Limits on short-range order in an alloy on the fcc lattice

The infinite fcc lattice consists of the integer points (x, y, z) with x + y + z even, with metric R² = x² + y² + z². A fraction θ of the sites hold solute atoms (n = 1), and the rest host atoms (n = 0). Each symmetry class of pairs has a mean P = ⟨nᵢnⱼ⟩ and a Warren–Cowley parameter α = (P − θ²)/(θ − θ²).

class | R² | example | pairs per site
1 | 2 | (0,0,0) to (1,1,0) | 6
2 | 4 | (0,0,0) to (2,0,0) | 3
5 | 10 | (0,0,0) to (3,1,0) | 12

Bound α₅ from both sides, over all arrangements with (θ, α₁, α₂) = (1/4, 0.4, 0.8), (1/4, 0.8, 0.6), (1/4, 0.5, 0), (1/4, −0.3, 0.6), (1/4, 0.8, 0.7), (1/2, 0, −0.5), (1/2, −0.3, 0.3), (1/4, 0.3, −0.2) or (1/5, −0.2, 0.15).

An inequality that holds in every state of a small cluster can be averaged over all the cluster's symmetry images. That makes it a linear constraint on the moments (θ, P₁, P₂, P₅) in any configuration, periodic or not. Below, a, b, c, … are the values on a cluster's sites, in order, and brackets give the classes of their pairs. Coexisting domains of periodic structures attain any weighted mean of their moments.

For (1/4, 0.4, 0.8), P = (1 + 3α)/16.
Trivially P₁ ≥ 0, so α₁ ≥ −1/3. Let I be solute atoms only where 2x + z ≡ 0 mod 4 (4-site cell, D0₂₂ order), with moments (1/4, 0, 1/6, 0). Pure I attains it.
On the pair a (0,0,0), b (1,1,0) [in class 1], L₁ = ⟨a(1−b)⟩ = θ − P₁ ≥ 0.
P₁ = θ − L₁ ≤ 1/4, so α₁ ≤ 1. Let II be the pure host, with moments (0, 0, 0, 0). Let III be the pure solute, with moments (1, 1, 1, 1). The mixture (3/4) II + (1/4) III attains it.

Now fix α₁ = 0.4, so that P₁ = 11/80.
On the right triangle a (0,0,0), b (2,0,0), c (1,1,0) [ac, bc in class 1; ab in 2], the integer N = a+b−c has ⟨N⟩ = θ and ⟨N²⟩ = 3θ − 4P₁ + 2P₂, so N(N−1) ≥ 0 gives L₂ = θ − 2P₁ + P₂ ≥ 0.
P₂ = 2P₁ + L₂ − θ ≥ 1/40, so α₂ ≥ −1/5. Let IV be solute atoms only where x + y − z ≡ 0 mod 4 (2-site cell, L1₁ order), with moments (1/2, 1/4, 0, 1/4). The mixture (21/40) II + (9/20) IV + (1/40) III attains it.
On (0,0,0), (2,0,0) [in class 2], L₃ = ⟨b(1−a)⟩ = θ − P₂ ≥ 0.
P₂ = θ − L₃ ≤ 1/4, so α₂ ≤ 1. Let V be solute atoms only at (0,0,0), with periods (2,0,0), (0,2,0), (0,0,2) (4-site cell, L1₂ order), with moments (1/4, 0, 1/4, 0). The mixture (33/80) II + (9/20) V + (11/80) III attains it.

Now fix α₂ = 0.8, so that P₁ = 11/80 and P₂ = 17/80.
On (−2,0,0), (0,0,0), (1,1,0) [bc in 1; ab in 2; ac in 5], (a−b+c)(a−b+c−1) ≥ 0 gives L₄ = θ − P₁ − P₂ + P₅ ≥ 0.
P₅ = P₁ + P₂ + L₄ − θ ≥ 1/10, so α₅ ≥ 1/5. Let VI be solute atoms only where x + y − z ≡ 0, 2 mod 8 (4-site cell, space group R-3m), with moments (1/2, 3/8, 1/4, 1/8). The mixture (63/160) II + (3/8) V + (3/20) VI + (13/160) III attains it.
On the sites of L₄, (b+c−a)(b+c−a−1) ≥ 0 gives L₅ = θ + P₁ − P₂ − P₅ ≥ 0.
P₅ = θ + P₁ − P₂ − L₅ ≤ 7/40, so α₅ ≤ 3/5. Let VII be solute atoms only where z ≡ 0 mod 3 (3-site cell, space group I4/mmm), with moments (1/3, 1/9, 2/9, 2/9). The mixture (33/80) II + (3/20) V + (27/80) VII + (1/10) III attains it. These bounds on α₅ span 30% of a lone pair's range, −1/3 to 1. They rule out α₅ = 0.

For (1/4, 0.8, 0.6), P = (1 + 3α)/16, so P₁ = 17/80 and P₂ = 7/40.
P₅ = P₁ + P₂ + L₄ − θ ≥ 11/80, so α₅ ≥ 2/5. The mixture (3/5) II + (3/10) VI + (1/10) III attains it.
On (0,0,0), (3,1,0), (0,2,0) [ac in 2; ab, bc in 5], (a−b+c)(a−b+c−1) ≥ 0 gives L₆ = θ + P₂ − 2P₅ ≥ 0.
P₅ = (θ + P₂ − L₆)/2 ≤ 17/80, so α₅ ≤ 4/5. The mixture (27/40) II + (3/20) IV + (7/40) III attains it. These bounds on α₅ span 30% of a lone pair's range, −1/3 to 1. They rule out α₅ = 0.

For (1/4, 0.5, 0), P = (1 + 3α)/16, so P₁ = 5/32 and P₂ = 1/16.
On a (0,0,0), b (1,1,0), c (3,1,0), d (0,2,0) [ab, bd in 1; ad, bc in 2; ac, cd in 5], N = a−b+c+d has ⟨N⟩ = 2θ and ⟨N²⟩ = 4θ − 4P₁ + 4P₅, so N(N−1) ≥ 0 gives L₇ = θ − 2P₁ + 2P₅ ≥ 0.
P₅ = (2P₁ + L₇ − θ)/2 ≥ 1/32, so α₅ ≥ −1/6. Let VIII be solute atoms only where x + y − z ≡ 0 mod 3 (3-site cell, space group P-3m1), with moments (1/3, 1/6, 0, 0). The mixture (3/8) II + (3/8) VIII + (1/4) VI attains it.
P₅ = (θ + P₂ − L₆)/2 ≤ 5/32, so α₅ ≤ 1/2. The mixture (9/16) II + (3/8) IV + (1/16) III attains it. These bounds on α₅ span 50% of a lone pair's range, −1/3 to 1.

For (1/4, −0.3, 0.6), P = (1 + 3α)/16, so P₁ = 1/160 and P₂ = 7/40.
Trivially P₅ ≥ 0, so α₅ ≥ −1/3. The mixture (1/80) II + (3/4) I + (1/5) V + (3/80) VIII attains it.
On a (1,0,−1), b (0,1,−1), c (1,−1,0), d (0,0,0), e (2,0,0), f (−1,1,0), g (1,1,0), k (0,2,0), l (0,−1,1), m (−1,0,1), o (1,0,1), p (0,1,1), r (2,1,1), s (1,2,1), t (0,0,2), u (1,1,2), add these lines, whose means follow the arrows:
  −4(d + g + o + p) → −16θ
  4(dg + do + dp + go + gp + op) + 2(ab + ad + ag + bd + bg + cd + cl + co + df + dl + dm + eg + eo + er + fm + fp + gk + gr + gs + kp + ks + lo + mp + or + ot + ou + ps + pt + pu + tu) + ac + ae + bf + bk + ce + fk + lm + lt + mt + rs + ru + su → 96P₁
  −2(at + au + bt + bu + ck + cs + ef + em + fr + kl + ls + mr) → −24P₅
Over 2¹⁶ states the least sum is −4, so L₈ = 1 − 4θ + 24P₁ − 6P₅ ≥ 0.
P₅ = (1 − 4θ + 24P₁ − L₈)/6 ≤ 1/40, so α₅ ≤ −1/5. Let IX be solute atoms only at (0,0,0), (0,2,0), (0,−1,1), (−1,1,2), (1,1,2), (0,0,4), with periods (3,3,0), (3,0,3), (0,3,3) (27-site cell, space group I4/mmm), with moments (2/9, 1/81, 5/81, 5/81). Let X be solute atoms only at (1,1,−4), (0,−4,0), (0,0,0), (2,0,0), (0,2,0), (2,2,0), (−1,0,1), (−4,1,1), (−2,1,1), (2,0,2), (1,1,2), (1,1,4), (1,0,5), (0,2,6), (0,0,8), with periods (3,0,−3), (0,3,−3), (4,4,4) (54-site cell, space group P3₁21), with moments (5/18, 1/36, 1/9, 2/27). The mixture (81/520) IX + (15/52) I + (2/5) V + (81/520) X only reaches −43/195. These bounds on α₅ span 10% of a lone pair's range, −1/3 to 1. They rule out α₅ = 0.

For (1/4, 0.8, 0.7), P = (1 + 3α)/16, so P₁ = 17/80 and P₂ = 31/160.
P₅ = P₁ + P₂ + L₄ − θ ≥ 5/32, so α₅ ≥ 1/2. The mixture (39/64) II + (3/80) V + (9/40) VI + (41/320) III attains it.
On a (0,0,−2), b (0,−1,−1), c (−3,0,−1), d (3,0,−1), e (0,1,−1), f (0,−2,0), g (−3,−1,0), k (3,−1,0), l (0,0,0), m (−3,1,0), o (3,1,0), p (0,2,0), r (0,−1,1), s (−3,0,1), t (3,0,1), u (0,1,1), v (0,0,2), add:
  12l + 3(a + f + p + v) + 2(b + c + d + e + g + k + m + o + r + s + t + u) → 48θ
  2(cg + cm + dk + do + gs + kt + ms + ot) + ab + ae + bf + ep + fr + pu + rv + uv − 2(bl + el + lr + lu) → 16P₁
  6(be + br + eu + ru) + 4(al + fl + lp + lv) + 2(cs + dt + gm + ko) → 48P₂
  −2(ac + ad + bc + bd + bg + bk + ce + de + em + eo + fg + fk + gr + kr + mp + mu + op + ou + rs + rt + su + sv + tu + tv) − 4(ar + au + bp + bv + cl + dl + ef + ev + fu + gl + kl + lm + lo + ls + lt + pr) → −112P₅
Over 2¹⁷ states the least sum is 0, so L₉ = 3θ + P₁ + 3P₂ − 7P₅ ≥ 0.
P₅ = (3θ + P₁ + 3P₂ − L₉)/7 ≤ 247/1120, so α₅ ≤ 59/70. Let XI be solute atoms only at (0,0,0), (2,2,0), (1,3,0), (1,0,1), (3,2,1), (0,3,1), (1,2,3), (0,2,4), with periods (4,0,0), (2,3,3), (2,3,−3) (36-site cell, space group I4₁/acd), with moments (2/9, 1/27, 0, 5/54). The mixture (399/640) II + (81/640) XI + (9/160) IV + (31/160) III only reaches 67/80. These bounds on α₅ span 26% of a lone pair's range, −1/3 to 1. They rule out α₅ = 0.

For (1/2, 0, −0.5), P = (1 + α)/4, so P₁ = 1/4 and P₂ = 1/8.
On the sites of L₆, (a+b+c−1)(a+b+c−2) ≥ 0 gives L₁₀ = 1 − 3θ + P₂ + 2P₅ ≥ 0.
P₅ = (3θ + L₁₀ − 1 − P₂)/2 ≥ 3/16, so α₅ ≥ −1/4. Let XII be solute atoms only where 2x + z ≡ 0, 1 mod 4 (4-site cell, chalcopyrite-like order), with moments (1/2, 1/6, 1/3, 1/6). Let XIII be solute atoms only at (0,1,−1), (0,0,0), (−1,1,0), (1,1,0), (0,−1,1), (−1,0,1), (1,2,1), (0,3,1), (0,2,2), with periods (2,0,−2), (2,3,1), (1,−3,2) (18-site cell, space group C2), with moments (1/2, 29/108, 4/27, 19/108). The mixture (1/8) XII + (5/16) IV + (9/16) XIII only reaches −5/24.
P₅ = (3θ + P₁ + 3P₂ − L₉)/7 ≤ 17/56, so α₅ ≤ 3/14. Let XIV be solute atoms only at (0,0,−2), (1,1,−2), (1,0,−1), (0,0,0), (2,0,0), (−1,1,0), (3,1,0), (4,2,0), (1,3,0), (0,4,0), (1,−2,1), (0,−1,1), (−1,0,1), (3,0,1), (0,1,1), (2,1,1), (1,2,1), (2,3,1), (2,0,2), (3,1,2), (0,2,2), (1,0,3), (0,1,3), (0,0,4), (0,0,6), with periods (3,3,−2), (3,−2,3), (−2,3,3) (50-site cell, space group R-3m), with moments (1/2, 23/100, 3/25, 29/100). The mixture (9/128) XI + (275/384) XIV + (67/384) IV + (5/128) III only reaches 3/16. These bounds on α₅ span 23% of a lone pair's range, −1 to 1.

For (1/2, −0.3, 0.3), P = (1 + α)/4, so P₁ = 7/40 and P₂ = 13/40.
On a (1,0,−1), b (1,−1,0), c (−2,0,0), d (0,0,0), e (2,0,0), f (1,1,0), g (1,3,0), k (1,0,1), l (1,0,3), add:
  −4(c + g + l) − 5(a + b + d + e + f + k) → −42θ
  ab + ad + ae + af + bd + be + bk + df + dk + ef + ek + fk → 12P₁
  2(ak + bf + de) → 6P₂
  2(ac + ag + bc + bl + cf + ck + dg + dl + eg + el + fl + gk) → 24P₅
Over 2⁹ states the least sum is −13, so L₁₁ = 13 − 42θ + 12P₁ + 6P₂ + 24P₅ ≥ 0.
P₅ = (42θ + L₁₁ − 13 − 12P₁ − 6P₂)/24 ≥ 79/480, so α₅ ≥ −41/120. Let XV be solute atoms only at (0,−1,−1), (1,0,−1), (0,1,−1), (−1,−1,0), (1,−1,0), (0,0,0), (−1,1,0), (1,1,0), (2,2,0), (1,3,0), (2,4,0), (0,−1,1), (−1,0,1), (0,1,1), (1,2,1), (0,3,1), (2,3,1), (1,4,1), (2,0,2), (0,2,2), (2,2,2), (1,3,2), (0,4,2), (2,4,2), (0,3,3), (1,−1,4), (1,1,4), with periods (3,0,3), (3,0,−3), (0,6,0) (54-site cell, space group Pmm2), with moments (1/2, 5/18, 11/54, 4/27). The mixture (429/460) XII + (27/460) XV + (1/115) VI only reaches −39/115.
On a cluster of 13 sites, optimized weights (not listed), checked on all 2¹³ states, give L₁₂ = 6 − 18θ + 23P₁ − 5P₅ ≥ 0.
P₅ = (6 − 18θ + 23P₁ − L₁₂)/5 ≤ 41/200, so α₅ ≤ −9/50. Let XVI be solute atoms only where 7x − z ≡ 0, 1, 3, 4, 6, 9, 11, 13, 14, 16, 19, 22 mod 24 (24-site cell, space group Pmn2₁), with moments (1/2, 13/72, 1/3, 2/9). Let XVII be solute atoms only where 3x + 2y − z ≡ 0, 1, 3, 6 mod 8 (8-site cell, space group C2/c), with moments (1/2, 5/24, 1/6, 7/24). The mixture (1/2) XII + (9/20) XVI + (1/20) XVII only reaches −5/24. These bounds on α₅ span 8.1% of a lone pair's range, −1 to 1. They rule out α₅ = 0.

For (1/4, 0.3, −0.2), P = (1 + 3α)/16, so P₁ = 19/160 and P₂ = 1/40.
Trivially P₅ ≥ 0, so α₅ ≥ −1/3. Let XVIII be solute atoms only at (0,0,0), (0,2,0), (2,1,1), (1,3,2), (3,3,2), (2,1,3), with periods (4,0,0), (0,4,0), (0,0,4) (32-site cell, space group Pm-3n), with moments (3/16, 0, 1/16, 0). Let XIX be solute atoms only at (0,1,−1), (−2,0,0), (0,0,0), (−1,1,0), (3,3,0), (0,−1,1), (−1,0,1), (−2,1,1), (0,1,1), (2,3,1), (2,−1,3), (3,0,3), (2,1,3), (0,3,3), with periods (4,4,0), (4,0,4), (0,4,4) (64-site cell, space group Fm-3m), with moments (7/32, 3/32, 5/64, 0). The mixture (11/80) II + (1/65) XVIII + (4/13) XIX + (561/1040) VIII attains it.
P₅ = (3θ + P₁ + 3P₂ − L₉)/7 ≤ 151/1120, so α₅ ≤ 27/70. The mixture (123/320) II + (81/320) XI + (27/80) IV + (1/40) III only reaches 3/8. These bounds on α₅ span 54% of a lone pair's range, −1/3 to 1.

For (1/5, −0.2, 0.15), P = (1 + 4α)/25, so P₁ = 1/125 and P₂ = 8/125.
Trivially P₅ ≥ 0, so α₅ ≥ −1/4. Let XX be solute atoms only at (0,0,0), (0,1,1), with periods (1,1,2), (−1,2,1), (2,2,−2) (9-site cell, space group P-31m), with moments (2/9, 1/18, 0, 0). Let XXI be solute atoms only at (0,0,0), with periods (1,0,1), (1,2,−1), (−1,2,1) (4-site cell, space group Cmmm), with moments (1/4, 1/24, 0, 1/24). The mixture (1024/1375) XVIII + (171/1375) XX + (144/1375) I + (36/1375) XXI only reaches −107/440.
On a cluster of 19 sites, optimized weights (not listed), checked on all 2¹⁹ states, give L₁₃ = 6 − 19θ + 220P₁ − P₂ − 64P₅ ≥ 0.
P₅ = (6 − 19θ + 220P₁ − P₂ − L₁₃)/64 ≤ 487/8000, so α₅ ≤ 167/1280. Let XXII be solute atoms only where 3x + 9y − z ≡ 0, 6 mod 24 (12-site cell, space group P-1), with moments (1/6, 1/72, 1/18, 5/72). Let XXIII be solute atoms only where 2x + z ≡ 0 mod 5 (5-site cell, D1ₐ order), with moments (1/5, 0, 1/15, 1/30). Let XXIV be solute atoms only at (0,0,0), (2,0,0), (1,3,0), (0,0,2), (2,0,2), (0,0,4), with periods (2,2,−2), (3,0,3), (0,3,3) (27-site cell, space group P3₁21), with moments (2/9, 1/54, 1/9, 2/27). The mixture (6/25) XXII + (2/5) XXIII + (81/250) IX + (9/250) XXIV only reaches 19/240. These bounds on α₅ span 30% of a lone pair's range, −1/4 to 1.

The searches whose results were kept took 20 s.